From DQ towards DQG, one inequality at a time: the tropyl radical (C₇H₇), (5e, 6o)

The model geometry is planar D7h, with these bond lengths in Å: C1–C2, C1–C7, C2–C3, C3–C4, C4–C5, C5–C6, C6–C7 1.40; C1–H1, C2–H2, C3–H3, C4–H4, C5–H5, C6–H6, C7–H7 1.08. H is the Coulomb Hamiltonian of 5 electrons in the 6 natural orbitals of a ²B₁ CASSCF/6-31G solution, with 22 inner orbitals (12 a₁, 1 b₁, 9 b₂) kept full. This finite model is defined by its integrals in double precision, and its lower bounds say nothing about the continuum.

Orbitals (C2v labels; main atomic weights):
1 (b₁): π(C4–C5); C4/C5 2p 80%, C3/C6 2p 14%
2 (a₂): π(C2–C3, C6–C7); C3/C6 2p 53%, C2/C7 2p 39%
3 (b₁): π*(C3–C4, C5–C6); C3/C6 2p 53%, C1 2p 26%
4 (a₂): π*(C4–C5); C4/C5 2p 55%, C2/C7 2p 37%
5 (a₂): π*(C–C); C3/C6 2p 40%, C4/C5 2p 37%
6 (b₁): π*(C–C); C2/C7 2p 44%, C1 2p 27%

The determinant Φ with occupations |221000⟩ and unpaired spins up lies at −268.9695 hartree. E is H's lowest doublet eigenvalue, in millihartree (mEh) from there, and −E will be called the correlation energy. Starting from the DQ lower bound, how much does each short violated inequality of type G buy?

Energy bounds are rounded outwards (lower ones down, upper ones up). The gaps and percentages that follow come from the printed numbers.

⟨H⟩ is linear in the one- and two-electron density matrices (the moments), so its minimum under conditions that every state obeys is a lower bound, here certified in interval arithmetic. The minimizing moments are called the optimum. With annihilators a, occupations n = a†a and their total N, ⟨B†B⟩ ≥ 0 for any linear combination B of monomials aa (D), a†a† (Q) or a†a (G). With S_z = S = 1/2, the sum rules are ⟨X(N↑ − 3)⟩ = ⟨X(N↓ − 2)⟩ = ⟨XS₊⟩ = 0 for X = 1 or a†a.

Full CI (105 ²B₁ functions) gives a state Ψ with the leading weights |221000⟩ 0.888, |021200⟩ 0.015, |211010⟩ 0.013, |211100⟩ 0.012, |120200⟩ 0.0098, |120110⟩ 0.0095 and occupations 1.914, 1.913, 0.981, 0.120, 0.055, 0.016. Another doublet lies only about 15 mEh higher, so an optimum may resemble a mixture of states more than Ψ. Ψ proves E ≤ −63.35 and is numerically exact, so a lower bound's gap to that is its own slack. DQ gives E ≥ −176.0, a gap of 178% of the correlation energy, and DQG gives E ≥ −72.97 (15%, in 0.4 s). Each step below finds a few monomials that expose a violation in the last optimum, imposes the condition on all their combinations (a small block of its matrix), and minimizes again. Progress is given as a share of the way from DQ to DQG. Moments are uncertified, and those of the DQ optimum include the occupations 1.484, 1.469, 0.780, 0.681, 0.358, 0.228.

Step 1. The optimum violates G on orbitals 1 [π(C4–C5)] and 2 [π(C2–C3, C6–C7)]. For B = a†₂↑a₁↓, B†B = n₁↓(1−n₂↑) = n₁↓ − n₁↓n₂↑ has the mean 0.024 in Ψ, but −0.068 in that optimum. Then E ≥ −175.8, up by 0.2, and 0.2% of the way.

Step 2. The optimum violates G on orbitals 1 [π(C4–C5)], 2 [π(C2–C3, C6–C7)] and 5, 6 [π*(C–C)]. Take B₁ = a†₆↑a₅↓ and B₂ = a†₂↑a₁↓.
rounded mean of | Ψ | after step 1
B₁†B₁ = n₅↓(1−n₆↑) = n₅↓ − n₅↓n₆↑ | 0.015 | 0.080
B₂†B₂ = n₁↓(1−n₂↑) = n₁↓ − n₁↓n₂↑ | 0.024 | 0.000
B₁†B₂ = a†₅↓a₆↑a†₂↑a₁↓ = a†₂↑a†₅↓a₆↑a₁↓ | −0.003 | −0.107
In the last column B₂ has a mean square of about zero, which by Cauchy–Schwarz leaves no room for such a cross term. For B = B₁ + B₂, ⟨B†B⟩ = 0.080 + 0.000 − 2×0.107 = −0.134, against 0.033 in Ψ. Then E ≥ −175.3, up by 0.5, and 0.7% of the way.

Step 3. The optimum violates G on orbitals 2 [π(C2–C3, C6–C7)], 4 [π*(C4–C5)] and 5 [π*(C–C)]. Take B₁ = a†₂↑a₅↓ and B₂ = a†₄↑a₄↓.
rounded mean of | Ψ | after step 2
B₁†B₁ = (1−n₂↑)n₅↓ = n₅↓ − n₂↑n₅↓ | 0.006 | 0.047
B₂†B₂ = (1−n₄↑)n₄↓ = n₄↓ − n₄↑n₄↓ | 0.025 | 0.039
B₁†B₂ = a†₅↓a₂↑a†₄↑a₄↓ = −a†₄↑a†₅↓a₄↓a₂↑ | 0.004 | 0.106
In the last column the cross term's size exceeds the Cauchy–Schwarz limit √(0.047×0.039) = 0.043. For B = B₁ − B₂, ⟨B†B⟩ = 0.047 + 0.039 − 2×0.106 = −0.126, against 0.023 in Ψ. Then E ≥ −174.9, up by 0.4, and 1.1% of the way.

Step 4. The optimum violates G on orbitals 2 [π(C2–C3, C6–C7)], 3 [π*(C3–C4, C5–C6)] and 5 [π*(C–C)]. Take B₁ = a†₃↑a₃↓ and B₂ = a†₂↑a₅↓.
rounded mean of | Ψ | after step 3
B₁†B₁ = (1−n₃↑)n₃↓ = n₃↓ − n₃↑n₃↓ | 0.018 | 0.064
B₂†B₂ = (1−n₂↑)n₅↓ = n₅↓ − n₂↑n₅↓ | 0.006 | 0.062
B₁†B₂ = a†₃↓a₃↑a†₂↑a₅↓ = −a†₂↑a†₃↓a₅↓a₃↑ | −0.010 | −0.122
In the last column the cross term's size exceeds the Cauchy–Schwarz limit √(0.064×0.062) = 0.063. For B = B₁ + B₂, ⟨B†B⟩ = 0.064 + 0.062 − 2×0.122 = −0.118, against 0.004 in Ψ. Then E ≥ −174.6, up by 0.3, and 1.4% of the way.

Step 5. The optimum violates G on orbitals 1 [π(C4–C5)], 2 [π(C2–C3, C6–C7)], 3 [π*(C3–C4, C5–C6)] and 4 [π*(C4–C5)]. Take B₁ = a†₃↑a₄↓ and B₂ = a†₂↑a₁↓.
rounded mean of | Ψ | after step 4
B₁†B₁ = (1−n₃↑)n₄↓ = n₄↓ − n₃↑n₄↓ | 0.023 | 0.120
B₂†B₂ = n₁↓(1−n₂↑) = n₁↓ − n₁↓n₂↑ | 0.024 | 0.007
B₁†B₂ = a†₄↓a₃↑a†₂↑a₁↓ = a†₂↑a†₄↓a₃↑a₁↓ | −0.001 | 0.130
In the last column the cross term's size exceeds the Cauchy–Schwarz limit √(0.120×0.007) = 0.029. For B = B₁ − B₂, ⟨B†B⟩ = 0.120 + 0.007 − 2×0.130 = −0.133, against 0.049 in Ψ. Then E ≥ −172.9, up by 1.7, and 3.0% of the way.

Step 6. The optimum violates G on orbitals 1 [π(C4–C5)], 2 [π(C2–C3, C6–C7)], 3 [π*(C3–C4, C5–C6)] and 4 [π*(C4–C5)]. Take B₁ = a†₃↓a₄↓ and B₂ = a†₂↑a₁↑.
rounded mean of | Ψ | after step 5
B₁†B₁ = (1−n₃↓)n₄↓ = n₄↓ − n₃↓n₄↓ | 0.055 | 0.041
B₂†B₂ = n₁↑(1−n₂↑) = n₁↑ − n₁↑n₂↑ | 0.029 | −0.023
B₁†B₂ = a†₄↓a₃↓a†₂↑a₁↑ = a†₂↑a†₄↓a₃↓a₁↑ | 0.008 | −0.083
The last column's −0.023 for B₂ is already impossible, and the cross term makes it worse. For B = B₁ + B₂, ⟨B†B⟩ = 0.041 − 0.023 − 2×0.083 = −0.148, against 0.100 in Ψ. Then E ≥ −172.7, up by 0.2, and 3.2% of the way.

Step 7. The optimum violates G on orbitals 1 [π(C4–C5)], 2 [π(C2–C3, C6–C7)], 3 [π*(C3–C4, C5–C6)], 4 [π*(C4–C5)] and 6 [π*(C–C)]. Take B₁ = a†₃↓a₂↓, B₂ = a†₁↓a₄↓ and B₃ = a†₄↑a₆↑.
rounded mean of | Ψ | after step 6
B₁†B₁ = n₂↓(1−n₃↓) = n₂↓ − n₂↓n₃↓ | 0.940 | 0.662
B₂†B₂ = (1−n₁↓)n₄↓ = n₄↓ − n₁↓n₄↓ | 0.043 | 0.183
B₃†B₃ = (1−n₄↑)n₆↑ = n₆↑ − n₄↑n₆↑ | 0.010 | 0.050
B₁†B₂ = a†₂↓a₃↓a†₁↓a₄↓ = −a†₁↓a†₂↓a₄↓a₃↓ | −0.065 | −0.323
B₁†B₃ = a†₂↓a₃↓a†₄↑a₆↑ = a†₂↓a†₄↑a₆↑a₃↓ | −0.002 | −0.123
B₂†B₃ = a†₄↓a₁↓a†₄↑a₆↑ = −a†₄↑a†₄↓a₆↑a₁↓ | −0.001 | −0.089
For B = B₁ + 2B₂ + 2B₃, the last column gives ⟨B†B⟩ = 0.662 + 4×0.183 + 4×0.050 − 4×0.323 − 4×0.123 − 8×0.089 = −0.902, against 0.876 in Ψ. Then E ≥ −171.8, up by 0.9, and 4.1% of the way.

Step 8. The optimum violates G on orbitals 1 [π(C4–C5)], 2 [π(C2–C3, C6–C7)], 3 [π*(C3–C4, C5–C6)] and 4 [π*(C4–C5)]. Take B₁ = a†₄↑a₃↓ and B₂ = a†₁↑a₂↓.
rounded mean of | Ψ | after step 7
B₁†B₁ = n₃↓(1−n₄↑) = n₃↓ − n₃↓n₄↑ | 0.018 | 0.135
B₂†B₂ = (1−n₁↑)n₂↓ = n₂↓ − n₁↑n₂↓ | 0.027 | 0.044
B₁†B₂ = a†₃↓a₄↑a†₁↑a₂↓ = a†₁↑a†₃↓a₄↑a₂↓ | −0.013 | 0.130
In the last column the cross term's size exceeds the Cauchy–Schwarz limit √(0.135×0.044) = 0.077. For B = B₁ − B₂, ⟨B†B⟩ = 0.135 + 0.044 − 2×0.130 = −0.081, against 0.071 in Ψ. Then E ≥ −171.4, up by 0.4, and 4.5% of the way.

Step 9. The optimum violates G on orbitals 1 [π(C4–C5)], 2 [π(C2–C3, C6–C7)], 3 [π*(C3–C4, C5–C6)] and 4 [π*(C4–C5)]. Take B₁ = a†₄↓a₂↓, B₂ = a†₁↓a₃↓ and B₃ = a†₂↑a₄↑.
rounded mean of | Ψ | after step 8
B₁†B₁ = n₂↓(1−n₄↓) = n₂↓ − n₂↓n₄↓ | 0.907 | 0.673
B₂†B₂ = (1−n₁↓)n₃↓ = n₃↓ − n₁↓n₃↓ | 0.009 | 0.189
B₃†B₃ = (1−n₂↑)n₄↑ = n₄↑ − n₂↑n₄↑ | 0.017 | 0.083
B₁†B₂ = a†₂↓a₄↓a†₁↓a₃↓ = a†₁↓a†₂↓a₄↓a₃↓ | 0.065 | 0.297
B₁†B₃ = a†₂↓a₄↓a†₂↑a₄↑ = a†₂↑a†₂↓a₄↓a₄↑ | −0.083 | −0.158
B₂†B₃ = a†₃↓a₁↓a†₂↑a₄↑ = −a†₂↑a†₃↓a₄↑a₁↓ | −0.007 | 0.060
For B = B₁ − 2B₂ + 2B₃, the last column gives ⟨B†B⟩ = 0.673 + 4×0.189 + 4×0.083 − 4×0.297 − 4×0.158 − 8×0.060 = −0.539, against 0.475 in Ψ. Then E ≥ −170.9, up by 0.5, and 5.0% of the way.

Step 10. The optimum violates G on orbitals 3 [π*(C3–C4, C5–C6)], 4 [π*(C4–C5)] and 5, 6 [π*(C–C)]. Take B₁ = a†₄↓a₃↓ and B₂ = a†₅↑a₆↑.
rounded mean of | Ψ | after step 9
B₁†B₁ = n₃↓(1−n₄↓) = n₃↓ − n₃↓n₄↓ | 0.024 | 0.091
B₂†B₂ = (1−n₅↑)n₆↑ = n₆↑ − n₅↑n₆↑ | 0.011 | 0.030
B₁†B₂ = a†₃↓a₄↓a†₅↑a₆↑ = a†₃↓a†₅↑a₆↑a₄↓ | −0.006 | −0.093
In the last column the cross term's size exceeds the Cauchy–Schwarz limit √(0.091×0.030) = 0.052. For B = B₁ + B₂, ⟨B†B⟩ = 0.091 + 0.030 − 2×0.093 = −0.065, against 0.023 in Ψ. Then E ≥ −170.8, up by 0.1, and 5.0% of the way.

Some later steps, taken in the same way:
step | type | the block's lowest eigenvalue | E ≥ | of the way | gap over −E
15 | G | −0.046 | −168.3 | 7.5% | 166%
20 | G | −0.030 | −166.9 | 8.8% | 163%
30 | G | −0.020 | −164.3 | 11% | 159%
40 | G | −0.013 | −162.9 | 13% | 157%

At step 10, withdrawing the block of step 1, 2, 3, 4, 5, 6, 7, 8, 9 or 10 would cost under 0.1, under 0.1, 0.3, 1.4, 2.1, under 0.1, 1.5, 0.3, 0.6 or 0.1 mEh. After step 40, the whole matrix still has an eigenvalue of −0.45 in G.